Delsarte–Yudin bounds for 33 axes on ℝP² with the long-range repulsion −r

N = 33 undirected axes in ℝ³ act as classical particles. Two at an angle θ have the distance r = sin θ. The energy E sums −r over all 528 pairs, and E₀ is its minimum.

Bounds are rounded outwards (lower ones down, upper ones up). Gaps come from the printed bounds, and shares of the gap are rounded so that they add up.

With t = cos²θ, a pair has f(t) = −(1 − t)^(1/2). The zonal polynomials of ℝP² are P₁ = (3t − 1)/2, P₂ = (35t² − 30t + 3)/8, P₃ = (231t³ − 315t² + 105t − 5)/16, P₄ = (6435t⁴ − 12012t³ + 6930t² − 1260t + 35)/128, P₅ = (46189t⁵ − 109395t⁴ + 90090t³ − 30030t² + 3465t − 63)/256, … By the addition theorem, each structure factor S_k = 1 + (2/33) Σ_pairs P_k(t) is a sum of squares. For h = Σ c_k P_k,
E = 544.5 c₀ − 16.5 h(1) + Σ_pairs (f − h) + 16.5 Σ_(k≥1) c_k S_k,
so E₀ ≥ 544.5 c₀ − 16.5 h(1) if h ≤ f and c₁, c₂, … ≥ 0.

Where should h touch f? The uniform moments are ⟨t^j⟩ = 1/3, 1/5, 1/7, 1/9, 1/11, 1/13, 1/15, … If S₁ to S_m vanished, a particle's 32 partners would have Σ t^j = 33⟨t^j⟩ − 1 = 10, 28/5, 26/7, 8/3, 2, 20/13, 6/5, … up to j = m. Rule m, the Gauss or Radau quadrature for these sums, puts w partners at each root t of a polynomial. As f's derivatives are nonnegative, its Hermite interpolant there is an h ≤ f. Each has c_k ≥ 0, and proves E₀ ≥ 16.5 Σ w f. The last column is the rule's own 1 + Σ w P_(m+1)(t), which no real configuration can make negative. All entries are calculated from the unrounded t and w.
m | polynomial | t (w) | f(t) | lower bound | S_(m+1)
1 | 16t − 5 | 5/16 (32) | −0.8292 | −437.8 | −11
2 | t(25t − 14) | 0 (14.14), 14/25 (17.86) | −1.000, −0.6633 | −428.81 | −8.3
3 | 315t² − 250t + 23 | 0.106 (20.64), 0.687 (11.36) | −0.9454, −0.5591 | −426.776 | −6.4
4 | t(483t² − 490t + 95) | 0 (8.89), 0.261 (15.05), 0.753 (8.06) | −1.000, −0.8596, −0.4965 | −426.203 | −4.6
5 | 693t³ − 840t² + 245t − 10 | 0.049 (14.28), 0.378 (11.31), 0.785 (6.4) | −0.9754, −0.7886, −0.4633 | −426.0437 | −2.2
6 | t(858t³ − 1155t² + 420t − 35) | 0 (5.75), 0.119 (11.08), 0.433 (9.32), 0.795 (5.86) | −1.000, −0.9388, −0.7532, −0.4529 | −426.0156 | 1.9
At m = 7, 10725t⁴ − 12012t³ + 2310t² + 420t − 35 has a root outside (0, 1). Rule 6 has S₈ = 7.0, S₉ = −3.7, S₁₀ = 0.90, S₁₁ = 0.40, S₁₂ = 0.80.

For an explicit h of degree 4, round the nodes to 0, 0.25, 0.25, 0.75, 0.75 (doubled where h is tangent). Calculated unrounded and shown to 6 decimals, f's divided differences are
order 0: −1, −0.866025, −0.866025, −0.5, −0.5
order 1: 0.535898, 0.57735, 0.732051, 1
order 2: 0.165808, 0.309401, 0.535898
order 3: 0.191458, 0.452995
order 4: 0.348715
h = −1 + 0.535898t + 0.165808t(t − 0.25) + 0.191458t(t − 0.25)² + 0.348715t(t − 0.25)²(t − 0.75)
= −1 + 0.490067t + 0.222642t² − 0.244436t³ + 0.348715t⁴
= −0.788289 + 0.478432 P₁ + 0.091753 P₂ + 0.028156 P₃ + 0.006936 P₄.
Here f − h = t(t − 0.25)²(t − 0.75)² f⁽⁵⁾(ξ)/120 ≥ 0, h(1) = −0.18301 and E₀ ≥ −426.21.

Rule 6 violates S₉ ≥ 0. Linear programs go further, with h ≤ f proved in interval arithmetic.
degree | k > 6 held at S_k ≈ 0 | nearest shells t (w) with w ≥ 0.01, uncertified | lower bound | next S_k ≤ −0.002 (k ≤ 22) | seconds
9 | 9 | 0.149 (9.11), 0.443 (8.81), 0.796 (5.79) | −426.0138 | S₁₀ = −3.2 | 0.05
10 | 9, 10 | 0.239 (5.33), 0.462 (7.59), 0.797 (5.71) | −426.0119 | S₁₁ = −2.4 | 0.06
11 | 9, 10, 11 | 0.332 (5.43), 0.492 (5.38), 0.798 (5.62) | −426.0105 | S₁₂ = −1.2 | 0.06
12 | 9, 10, 11, 12 | 0.368 (6.07), 0.513 (4.04), 0.799 (5.59) | −426.0100 | S₁₅ = −1.4 | 0.06
22 | 9, 10, 11, 12, 15, 18, 19, 22 | 0.374 (6.06), 0.516 (3.84), 0.799 (5.58) | −426.0100 | – | 0.1

The best of 1000 numerical descents has, numerically, the point group D2h and 11 kinds of site, with t from 0 to 0.835. Its verified energy gives −426.0100 ≤ E₀ ≤ −425.9980. Random positions average −414.69, so the correlation energy (the amount that the upper bound saves) is 11.31. Relative to the correlation energy, the gap is 104% at degree 1, 25% at 2, 6.9% at 3, 1.8% at 4, 0.40% at 5, 0.16% at 6, 0.14% at 9, 0.12% at 10, 0.11% at 11, 0.11% at 12 and 0.11% at 22.

Of the remaining gap of 0.0120, Σ (f − h) supplies 42.5% (all shares are uncertified, and from unrounded values). Here the trial's pairs are assigned to the relaxed optimum's nearest shell in t:
r | partners, relaxed | partners, trial | share of gap
0.449 | 5.58 | 6.12 | 40.3%
0.696 | 3.84 | 2.67 | 2.0%
0.791 | 6.06 | 6.91 | 0.2%
0.902 | 2.26 | 2.18 | under 0.1%
0.933 | 4.64 | 3.39 | under 0.1%
0.975 | 5.19 | 6 | under 0.1%
0.996 | 2.34 | 3.15 | under 0.1%
1.000 | 2.08 | 1.58 | under 0.1%
The S_k supply 57.5%, with 20.6% from those that the next table leaves out. Forbidding P_k at degree 22 adds the last column to the relative gap. A 0 means zero within the solvers' tolerance.
k | c_k | relaxed S_k | trial S_k | share of gap | loss
1 | 0.484 | 0 | 1.1×10⁻⁸ | under 0.1% | 750%
2 | 0.0988 | 0 | 0.00015 | 2.1% | 85%
4 | 0.0136 | 0 | 0.0025 | 4.7% | 5.4%
5 | 0.00454 | 0 | 0.014 | 9.0% | 1.4%
6 | 0.000988 | 0 | 0.082 | 11.3% | 0.27%
7 | 0 | 2.9 | 3.5 | 0% | 0
8 | 0 | 3.6 | 2.1 | 0% | 0
9 | 0.000162 | 0 | 0.44 | 9.8% | 0.033%

No slack term can exceed the gap, so a ground state has every r ≥ 0.25 (by interval bounds on the last f − h; the trial's least is 0.406) and S₁ ≤ 0.0120/(16.5c₁) ≤ 0.0016.